Exactly solvable pieces for the spin-3/2 Heisenberg model on the bond-decorated honeycomb lattice

Spins 3/2 sit on the infinite honeycomb lattice with an extra site on every bond. Its 2D cell has five sites (A1, A2, B1 to B3), and B2(−1,0) is B2 shifted by (−1,0) cells. Each cell's six bonds are equivalent, with J = 1: A1–B1, A1–B2(−1,0), A1–B3(0,−1), A2–B1, A2–B2, A2–B3.
H = Σ J Sᵢ·Sⱼ counts each bond once, with ħ = 1. Bound the ground-state energy per site, e.

Decimal bounds are rounded outwards (lower ones down, upper ones up). Gaps and percentages come from the printed numbers.

Let c be the mean of ⟨S·S⟩ over the bonds. There are 6/5 bonds per site, so e = (6/5)c. An operator inequality on a small piece, averaged over its symmetry copies, constrains c in any state. Minimizing e under such constraints gives a lower bound. A piece's sites are numbered as listed, and a sum of spins shares its letter with its quantum number.

Single bonds allow −15/4 ≤ c ≤ 9/4, so e ≥ −9/2, with the optimum c = −15/4.

Stars.
(a) On the three-arm star {A1, B1, B2(−1,0), B3(0,−1)}, K = S₂+S₃+S₄ and T = S₁+K give S₁·K = (1/2)T(T+1) − (1/2)K(K+1) − 15/8, with minimum −33/4 at (K, T) = (9/2, 3) (next −27/4 at (7/2, 2), then −21/4 at (5/2, 1)). Its three bonds give 3c ≥ −33/4, which the last optimum's −45/4 violates.
By (a), e = (2/5)(3c) ≥ −33/10, now at c = −11/4.

Trial states give upper bounds.
Put B1, B2 and B3 down and A1 and A2 up in every cell. Then 6 of 6 bonds are antiparallel, so c = −9/4 and e ≤ −27/10 = −2.7.
On each antiparallel bond, with i up and j down, now apply exp(−2iθ SˣᵢSʸⱼ), and write s = sin θ, u = cos θ. These gates commute, and a partner of spin S shortens a site's mean spin by u^(2S). Summing 2S over a site's partners gives m = 9 (A1, A2) and 6 (B1, B2, B3). With g = uᵐ⁻¹, a gated bond's ⟨S·S⟩ is multiplied by gᵢgⱼ + s(gᵢ + gⱼ):
  c = −(9/4)u¹³ − (9/4)su⁵ − (9/4)su⁸
At s = 0.14, c ≈ −2.569166 and e ≤ −3.0829.

Each row keeps the pieces above it, except in the last column. Gaps run from the exact fractions above to the −3.0829 of the gated state, relative to its magnitude.
pieces added | inequalities kept for these pieces (the strongest for each left side) | e ≥ | gap | e ≥ from these and single bonds
single bonds | 2 | −4.5000 | 46% | −4.5000
stars | 1 | −3.3000 | 7.0% | −3.3000

So −3.3000 ≤ e ≤ −3.0829.